Squares of differential operators for a quartic dispersion

(a) On the line, with p = −i d/dx, let H = p⁴ + 2px²p + 2p² + 6x². Enclose E₀, the infimum of ⟨H⟩.
(b) As in (a), with H = p⁴ + 2px²p + 3p² + 6x².
(c) As in (a), with H = p⁴ + 2px²p + 6p² + 6x².

Bounds are rounded outwards (lower ones down, upper ones up). Gaps and percentages come from the rounded numbers as printed.

(a) H is real, so take ψ real. Products are reduced by parts: ∫fψψ′ = −½∫f′ψ², ∫fψ′ψ″ = −½∫f′ψ′² and ∫fψψ″ = ∫(½f″ψ² − fψ′²).

The squares
  ‖ψ″ + (1/3)ψ‖² = ⟨p⁴ − (2/3)p² + 1/9⟩
  2‖xψ′‖² = ⟨2px²p⟩
  (8/3)‖ψ′ + (3/2)xψ‖² = ⟨(8/3)p² + 6x² − 4⟩
add up to ⟨H − 35/9⟩, so E₀ ≥ 35/9 > 3.888.

Mixing xψ′ into the squares does better:
  ‖ψ″ + (4/3)xψ′ + (4/3)ψ‖² = ⟨p⁴ + (16/9)px²p − 4p²⟩
  (2/9)‖xψ′ + (1/4)ψ‖² = ⟨(2/9)px²p − 1/24⟩
  6‖ψ′ + xψ‖² = ⟨6p² + 6x² − 6⟩
These add up to ⟨H − 145/24⟩, so E₀ ≥ 145/24 > 6.041.

The state e^(−x²/2) has ⟨p⁴⟩ = 3/4, ⟨px²p⟩ = 3/4, ⟨p²⟩ = 1/2 and ⟨x²⟩ = 1/2, so E₀ ≤ 3/4 + 3/2 + 1 + 3 = 25/4 = 6.25.

So 6.041 ≤ E₀ ≤ 6.250, a gap of 4.0% of the height above the least value of H's Weyl symbol (5.22). Numerically (uncertified) E₀ ≈ 6.2184. On the same scale the lower bounds 3.888 and 6.041 miss it by 45% and 3.4%, and the upper by 0.61%.

(b) The squares
  ‖ψ″ + (1/3)ψ‖² = ⟨p⁴ − (2/3)p² + 1/9⟩
  2‖xψ′‖² = ⟨2px²p⟩
  (11/3)‖ψ′ + (14/11)xψ‖² = ⟨(11/3)p² + (196/33)x² − 14/3⟩
  (2/33)‖xψ‖² = ⟨(2/33)x²⟩
add up to ⟨H − 41/9⟩, so E₀ ≥ 41/9 > 4.555.

Mixing xψ′ into the squares does better:
  ‖ψ″ + (11/8)xψ′ + (5/4)ψ‖² = ⟨p⁴ + (121/64)px²p − (31/8)p² − 5/32⟩
  (7/64)‖xψ′ + (2/7)ψ‖² = ⟨(7/64)px²p − 5/224⟩
  (55/8)‖ψ′ + (51/55)xψ‖² = ⟨(55/8)p² + (2601/440)x² − 51/8⟩
  (39/440)‖xψ‖² = ⟨(39/440)x²⟩
These add up to ⟨H − 367/56⟩, so E₀ ≥ 367/56 > 6.553.

The state e^(−x²/2) has ⟨p⁴⟩ = 3/4, ⟨px²p⟩ = 3/4, ⟨p²⟩ = 1/2 and ⟨x²⟩ = 1/2, so E₀ ≤ 3/4 + 3/2 + 3/2 + 3 = 27/4 = 6.75.

So 6.553 ≤ E₀ ≤ 6.750, a gap of 3.4% of the height above the least value of H's Weyl symbol (5.73). Numerically (uncertified) E₀ ≈ 6.7312. On the same scale the lower bounds 4.555 and 6.553 miss it by 38% and 3.1%, and the upper by 0.33%.

(c) The squares
  ‖ψ″ + (3/5)ψ‖² = ⟨p⁴ − (6/5)p² + 9/25⟩
  2‖xψ′‖² = ⟨2px²p⟩
  (36/5)‖ψ′ + (8/9)xψ‖² = ⟨(36/5)p² + (256/45)x² − 32/5⟩
  (14/45)‖xψ‖² = ⟨(14/45)x²⟩
add up to ⟨H − 151/25⟩, so E₀ ≥ 151/25 = 6.04.

Mixing xψ′ into the squares does better:
  ‖ψ″ + (7/5)xψ′ + ψ‖² = ⟨p⁴ + (49/25)px²p − (17/5)p² − 2/5⟩
  (1/25)‖xψ′‖² = ⟨(1/25)px²p⟩
  (47/5)‖ψ′ + (37/47)xψ‖² = ⟨(47/5)p² + (1369/235)x² − 37/5⟩
  (41/235)‖xψ‖² = ⟨(41/235)x²⟩
These add up to ⟨H − 39/5⟩, so E₀ ≥ 39/5 = 7.8.

The state e^(−3x²/8) has ⟨p⁴⟩ = 27/64, ⟨px²p⟩ = 3/4, ⟨p²⟩ = 3/8 and ⟨x²⟩ = 2/3, so E₀ ≤ 27/64 + 3/2 + 9/4 + 4 = 523/64 < 8.172.

So 7.800 ≤ E₀ ≤ 8.172, a gap of 5.2% of the height above the least value of H's Weyl symbol (7.09). Numerically (uncertified) E₀ ≈ 8.0914. On the same scale the lower bounds 6.040 and 7.800 miss it by 29% and 4.1%, and the upper by 1.1%.